A one-dimensional cluster A₂BC with contact forces

The real line holds two bosons A of mass 9, one particle B of mass 2 and a fixed centre C. H = Σpᵢ²/2mᵢ + Σgᵢⱼδ(xᵢ − xⱼ) over six pairs (ħ = 1), where g(AA) = −1, g(AB) = −2, g(AC) = −1 and g(BC) = 1. Is A₂BC stable, and where is the bottom E of its spectrum?

Decimal bounds, including those on the margin of stability, are rounded outwards (lower ones down, upper ones up). Percentages come from the printed bounds.

A pair of reduced mass μ has the cusp exp(−κ|x|), with κ = −μg: κ(AA) = 1 × 9/2 = 9/2, κ(AB) = 2 × 18/11 = 36/11, κ(AC) = 1 × 9 = 9 and κ(BC) = −1 × 2 = −2. So A₂ is bound at −½ × 9/2 × 1 = −9/4, AB is bound at −½ × 36/11 × 2 = −36/11 and AC is bound at −½ × 9 × 1 = −9/2.

Share each particle's kinetic energy equally among its attractive pairs (three for A, two for B), which then have reduced masses μ(AA) = 27/2, μ(AB) = 108/31 and μ(AC) = 27. Dropping the BC repulsion leaves E ≥ −Σμg²/2 = −5913/124 ≥ −47.6855.

Barta: E is at least the least Hψ/ψ of any positive ψ. The product ψ of the six cusps cancels every δ, and decays in each gap at the rate a = Σκ of the pairs spanning it. With vᵢ = −∂ᵢ ln ψ/mᵢ, the six orderings up to reflection have
ordering | a | v | Hψ/ψ = −Σ½mv² | probability
AABC | 369/22, 270/11, 16 | −41/22, −19/22, 47/11, 0 | −15129/968 − 3249/968 − 2209/121 = −18025/484 | 0.0506
AACB | 369/22, 270/11, 50/11 | −41/22, −19/22, 0, 25/11 | −15129/968 − 3249/968 − 625/121 = −11689/484 | 0.1783
ABAC | 369/22, 325/22, 16 | −41/22, 1, −3/22, 0 | −15129/968 − 1 − 81/968 = −8089/484 | 0.0841
ABCA | 369/22, 325/22, 369/22 | −41/22, 1, 0, 41/22 | −15129/968 − 1 − 15129/968 = −15613/484 | 0.0803
ACAB | 369/22, 325/22, 50/11 | −41/22, 0, 25/22, 25/11 | −15129/968 − 5625/968 − 625/121 = −12877/484 | 0.2962
BAAC | 50/11, 325/22, 16 | −25/11, −25/22, −3/22, 0 | −625/121 − 5625/968 − 81/968 = −5353/484 | 0.3105
The least value, in AABC, proves E ≥ −18025/484 ≥ −37.2418. The probabilities go as 1/Πa, and averaging with their unrounded values gives E ≤ −21.5010.

The v need not be a gradient. Squaring ∂ᵢ + mᵢvᵢ proves E ≥ −max Σ½mv² whenever the separation speeds of two neighbours, before and after their exchange, add up to at least −2g: 2 for AA, 4 for AB, 2 for AC and −2 for BC. The centre C keeps v = 0. The optimum rounds to this, with v reversed and negated in mirror images.
ordering | v | Σ½mv²
AABC | −1.34, −0.34, 3.78, 0 | 22.8888
AACB | −1.89, −0.89, 0, 1.78 | 22.8073
ABAC | −2.21, −0.32, −0.44, 0 | 22.95205
ABCA | −1.56, 1, 0, 1.56 | 22.9024
ACAB | −1.56, 0, 1.11, 2.55 | 22.99815
BAAC | −3.55, −1.44, −0.44, 0 | 22.8049
In ACAB, for instance, AC has 1.56 + 0.44 = 2 with CAAB, CA has 1.11 + 0.89 = 2 with AACB and AB has 1.44 + 2.56 = 4 with ACBA. Hence E ≥ −22.99815.

For an upper bound, let the rate in a gap depend freely on the two groups that it separates: a = 15.9 for A–ABC, 5.2 for B–A₂C, 18.7 for C–A₂B, 24.6 for A₂–BC and 15.5 for AB–AC.
ordering | probability | v | Σ½mv² | contacts Σga
AABC | 0.0537 | −53/30, −29/30, 2.95, 0 | 26.95 | −15.9 − 49.2 + 18.7 = −46.4
AACB | 0.1932 | −53/30, −29/30, 0, 2.6 | 25.01 | −15.9 − 24.6 + 5.2 = −35.3
ABAC | 0.0853 | −53/30, 0.2, −16/45, 0 | 14.65 | −31.8 − 31 − 18.7 = −81.5
ABCA | 0.1003 | −53/30, 0.2, 0, 53/30 | 28.13 | −31.8 + 15.5 − 15.9 = −32.2
ACAB | 0.3067 | −53/30, 0, 103/90, 2.6 | 26.70 | −15.9 − 15.5 − 10.4 = −41.8
BAAC | 0.2608 | −2.6, −103/90, −16/45, 0 | 13.22 | −10.4 − 15.5 − 18.7 = −44.6
The unrounded entries give E ≤ −21.9556, and sums of 3, 8 and 24 such functions, with identical particles told apart and then symmetrized, give −22.1012, −22.2545 and −22.3091 (0.87 s).

Against E ≤ −22.3091, relative gaps are 114% for shared kinetic energy, 67% for Barta and 2.6% for the unrounded v, whose bound is −22.8986 (10 ms). Dropping the BC repulsion lowers that to −26.665. Uncertified, the optimum's multipliers (and the trial state) give probability 0.330 (0.327) to ACAB, 0.192 (0.225) to BAAC and 0.198 (0.213) to AACB, the trial state's three likeliest orderings, while ⟨δ⟩ is 8.34 (8.16) for AA, 4.45 (4.30) for AB, 11.25 (11.35) for AC and 2.85 (3.44) for BC.

The same bound on the fragments gives thresholds of at least −15.2100 for B + A₂C, at least −12.2501 for C + A₂B, −171/22 for AB + AC, at least −6.6304 for A + ABC and −9/4 for A₂ + BC. So A₂BC is stable, by at least 7.0991, or about 32% of |E|.